³³P in the d5/2–s1/2–d3/2 shell model with a quadrupole force, spin 5/2

³³P is modelled as seven protons and ten neutrons outside an inert ¹⁶O core, in the finite basis of the orbits 0d5/2, 1s1/2 and 0d3/2 at ε = 0, 0.9 and 5.1 MeV. They interact only through the force −0.2 MeV·(r₁r₂/b²)² P₂(cos θ₁₂) between distinct nucleons, for oscillator orbitals of length b. Bound E, the lowest of the 1,219 levels with spin I = 5/2.

Bounds are rounded outwards (lower ones down, upper ones up). Gaps come from the printed numbers, and each set of other percentages is rounded to sum to 100%, counting any unlisted rest.

Diagonal elements of the interaction V, in MeV:
d5/2–d5/2, J = 0…5: −0.56, −0.37, −0.06, 0.23, 0.28, −0.20
d5/2–s1/2, J = 2, 3: 0.08, −0.40 (T = 0) and −0.08, 0.40 (T = 1)
d5/2–d3/2, J = 1…4: −0.43, 0.15, 0.22, −0.20 (T = 0) and −0.35, −0.04, 0.40, −0.08 (T = 1)
s1/2–s1/2, J = 0, 1: 0, 0
s1/2–d3/2, J = 1, 2: −0.40, −0.08 (T = 0) and 0.40, 0.08 (T = 1)
d3/2–d3/2, J = 0…3: −0.49, −0.10, 0.29, −0.10
Between J = 0 pairs in d5/2, s1/2, d3/2, V ≈ [−0.56, −0.69, −0.17; −0.69, 0, −0.57; −0.17, −0.57, −0.49].

Average over all determinants of protons (d5/2)⁶ (s1/2)¹, neutrons (d5/2)⁶ (s1/2)² (d3/2)². Pair counts times means of the unrounded V, isospin 0 then 1, are 21·(−0.080) + 45·0.112 for d5/2–d5/2, 9·(−0.200) + 27·0.200 for d5/2–s1/2, 6·(−0.035) + 18·0.035 for d5/2–d3/2, 1·(−0.200) + 5·0.200 for s1/2–d3/2 and 1·0.163 for d3/2–d3/2, with a mean of 0 for the other 3 pairs. With Σε = 12.9, this centroid, taken without regard to spin, is 21.24.

H is the sum over 136 pairs of V + (ε₁ + ε₂)/16, whose lowest eigenvalues, with their (J, T), are at least −1.158 (0, 1), −1.125 (1, 0), −0.850 (3, 0) and −0.754 (2, 1). So E ≥ 136·(−1.158) ≥ −157.49. By Sasaki's bound one pair state holds at most (17 − 1)/2 = 8 pairs, so filling the multiplets gives E ≥ 24·(−1.158) + 24·(−1.125) + 56·(−0.850) + 32·(−0.754) ≥ −126.52.

Minimizing ⟨H⟩ over two-body density matrices that obey necessary conditions gives a lower bound. Coupled to good angular momentum, the matrix has 63 entries, with ⟨I²⟩ = 35/4 (which fixes the spin only on average) and ⟨T²⟩ ≥ 15/4. D, Q and G require ⟨O†O⟩ ≥ 0 for O = aa, a†a† and a†a, and T1 and T2 require ⟨O†O + OO†⟩ ≥ 0 for a†a†a† and a†a†a, in blocks labelled by the rank and isospin of O. Where a row's optimum clearly violates a block not yet imposed, one is named. The last row gives up isospin averaging, to fix exactly Z = 7 valence protons.
conditions | blocks, largest size | E ≥ | gap | violated eigenvalue | time
D | 10, 5 | −99.19 | 14768% | G(1, 0): −26 | 30 ms
DQ | 20, 5 | 12.15 | 1022% | G(1, 0): −1.4 | 40 ms
DG | 22, 8 | 17.02 | 421% | Q(1, 0): −0.12 | 60 ms
DQG | 32, 8 | 19.21 | 151% | T1(1/2, 1/2): −0.049 | 80 ms
+T1 | 45, 22 | 19.47 | 119% | T2(1/2, 1/2): −0.019 | 0.2 s
+T2 | 60, 66 | 19.50 | 115% | – | 0.9 s
+sharp Z | 64, 130 | 20.22 | 26% | – | 14 s
From above, diagonalization (4,882 states, 1 s) gives 20.43. So 20.22 ≤ E ≤ 20.43 MeV, with the lower bound from the +sharp Z row, whose own certificate isn't printed. Gaps to that upper bound are shares of 0.81 MeV, the trial state's gain below the centroid.

In the trial state, the DQG certificate's squares make up its gap of 1.22 MeV (G 53%, Q 38%, D 9%). Of its 12 G blocks, these matter most. Listed, from unrounded values, are the lowest eigenvalue at the DQ optimum, the MeV lost if the block is dropped, its squares' value in the trial state, and the main transitions in its leading square.
block | eigenvalue | loss | value | transitions
(1, 0) | −1.38 | 1.6 | 0.22 | 86% d3/2→d5/2, 6% s1/2→s1/2
(2, 0) | −1.15 | 1.2 | 0.36 | 56% d3/2→d5/2, 20% d3/2→s1/2, 10% d5/2→s1/2
(1, 1) | −0.56 | 0.089 | 0.03 | 94% d3/2→d5/2
(3, 0) | −0.80 | 0.0054 | 0.03 | 49% d3/2→d5/2, 38% s1/2→d5/2, 10% d5/2→s1/2

The orbits' occupations (uncertified), and the number of pairs in the fullest J = 0 isotriplet:
optimum | d5/2 | s1/2 | d3/2 | pairs
DQ | 10.77 | 2.37 | 3.86 | 9.69
DQG | 11.41 | 3.65 | 1.94 | 2.86
+T1 | 11.32 | 3.68 | 2.00 | 2.87
+T2 | 11.35 | 3.66 | 1.99 | 2.78
diagonalization | 11.34 | 3.47 | 2.19 | 2.67

With ⟨H⟩ ≤ 20.43 added, the last rung proves that the lowest state has, on average, 10.92 to 11.74 nucleons in d5/2, 3.00 to 3.81 in s1/2 and 2.06 to 2.60 in d3/2. So d5/2 holds at least 0.26 fewer than the 12 of simple filling.